Four-photon Rabi model with a Stark term and a Kerr term: bounds on ⟨a†a⟩

A doublet (σz = ±1, σ₊ = σ₋† = |↑⟩⟨↓|) couples to an untruncated oscillator a. In units of a's quantum,
H = a†a + 0.1σz − 0.5σz a†a + 0.1a†²a² + 0.05(a⁴ + a†⁴)(σ₊ + σ₋).
Enclose ⟨a†a⟩ in the lowest of the states that H connects to |1,↓⟩ (one quantum).

Bounds are rounded outwards (lower ones down, upper ones up), and pivots are rounded down. Widths come from the printed numbers.

a⁴σ₊ annihilates |1,↓⟩, and a†⁴σ₊ and a†⁴σ₋ alternately generate |1,↓⟩, |5,↑⟩, |9,↓⟩, |13,↑⟩, |17,↓⟩, …. In this chain d(n) = ⟨n|H|n⟩ and β(n) = ⟨n−1|H|n⟩², counting sites from 0.
|8j+1,↓⟩: d(2j) = (8j+1) − 0.1 + 0.5(8j+1) + 0.1(8j+1)(8j) = 6.4j² + 12.8j + 1.4, β(2j) = 0.0025(8j+1)(8j)(8j−1)(8j−2).
|8j+5,↑⟩: d(2j+1) = (8j+5) + 0.1 − 0.5(8j+5) + 0.1(8j+5)(8j+4) = 6.4j² + 11.2j + 4.6, β(2j+1) = 0.0025(8j+5)(8j+4)(8j+3)(8j+2).
Thus d = 1.4, 4.6, 20.6, 22.2, 52.6, 52.6, 97.4, 95.8, … and β = 0, 0.3, 7.56, 42.9, 142.8, 359.1, 759, 1425.06, ….

The lowest state is a trial state for H + εa†a, whose lowest level therefore obeys E(ε) ≤ E(0) + ε⟨a†a⟩. So E(0) is needed from above, and E(±ε) from below. The state ψ = (500, −96, 16, −6, 1) has Σψ² = 259509 and Σdψ² = 350000 + 42393.6 + 5273.6 + 799.2 + 52.6 = 398519, and the links subtract 2(48000√0.3 + 1536√7.56 + 96√42.9 + 6√142.8) ≥ 62428, so ⟨H⟩ ≤ (398519 − 62428)/259509 ≤ 1.2952. Its own value of a†a, (250000 + 46080 + 2304 + 468 + 17)/259509 ≈ 1.15, is no bound.

For ε = 0.05, d(2j) = 6.4j² + 13.2j + 1.45 and d(2j+1) = 6.4j² + 11.6j + 4.85. For any weight q > 0, a link can lower the energy by at most qψ(n)² + (β/q)ψ(n−1)², by a completed square. So H ≥ diag R, with R(n) = d(n) − q(n) − β(n+1)/q(n+1) and q(0) = 0. The weights q(2j) = 0.05(8j+1)(8j) and q(2j+1) = 0.05(8j+5)(8j+4) give
R(2j) = 6.4j² + 13.2j + 1.45 − 0.05(8j+1)(8j) − 0.05(8j+3)(8j+2) = 10.8j + 1.15,
R(2j+1) = 6.4j² + 11.6j + 4.85 − 0.05(8j+5)(8j+4) − 0.05(8j+7)(8j+6) = 2.8j + 1.75.
Beyond site 4, R(n) ≥ R(5) = 7.35 ≥ x = 1.3518, so there the pivots of H − x, eliminated inwards by p(n) = d(n) − x − β(n+1)/p(n+1), are at least q(n). From q(5) = 21, rounding down:
p(4): 52.0982 − 359.1/21 → 34.9982
p(3): 21.4982 − 142.8/34.9982 → 17.4179
p(2): 19.6982 − 42.9/17.4179 → 17.2352
p(1): 3.4982 − 7.56/17.2352 → 3.0595
p(0): 0.0982 − 0.3/3.0595 → 0.0001
All are positive, so E(0.05) ≥ 1.3518.

For ε = −0.05, d(2j) = 6.4j² + 12.4j + 1.35 and d(2j+1) = 6.4j² + 10.8j + 4.35. The same q gives R(2j) = 10j + 1.05 and R(2j+1) = 2j + 1.25. Beyond site 4, R(n) ≥ R(5) = 5.25 ≥ x = 1.2365, and from q(5) = 21:
p(4): 50.5135 − 359.1/21 → 33.4135
p(3): 20.3135 − 142.8/33.4135 → 16.0397
p(2): 18.9135 − 42.9/16.0397 → 16.2388
p(1): 3.1135 − 7.56/16.2388 → 2.6479
p(0): 0.1135 − 0.3/2.6479 → 0.0002
So E(−0.05) ≥ 1.2365.

Hence ⟨a†a⟩ ≥ (1.3518 − 1.2952)/0.05 = 1.132 and ⟨a†a⟩ ≤ (1.2952 − 1.2365)/0.05 = 1.174. With more digits in the energies, and ⟨a†a⟩ ≈ 1.15 as the scale:
last site kept | ε | lower | upper | width/⟨a†a⟩
2 | ±0.1 | 1.08 | 1.25 | 0.15
2 | ±0.01 | 0.60 | 1.73 | 0.98
2 | ±0.001 | −4.5 | 6.8 | 9.8
4 | ±0.1 | 1.130 | 1.179 | 0.043
4 | ±0.01 | 1.130 | 1.173 | 0.037
4 | ±0.001 | 0.96 | 1.34 | 0.33
15 | ±0.1 | 1.132 | 1.177 | 0.039
15 | ±0.01 | 1.1488 | 1.1532 | 0.0038
15 | ±0.001 | 1.15079 | 1.15123 | 3.8e-4

The curvature −E″(0) ≈ 0.43 adds about 0.43|ε| to the width at small ε, while errors in the energies are divided by |ε|. From the row with last site 15 and ε = ±0.001, 1.15079 ≤ ⟨a†a⟩ ≤ 1.15123.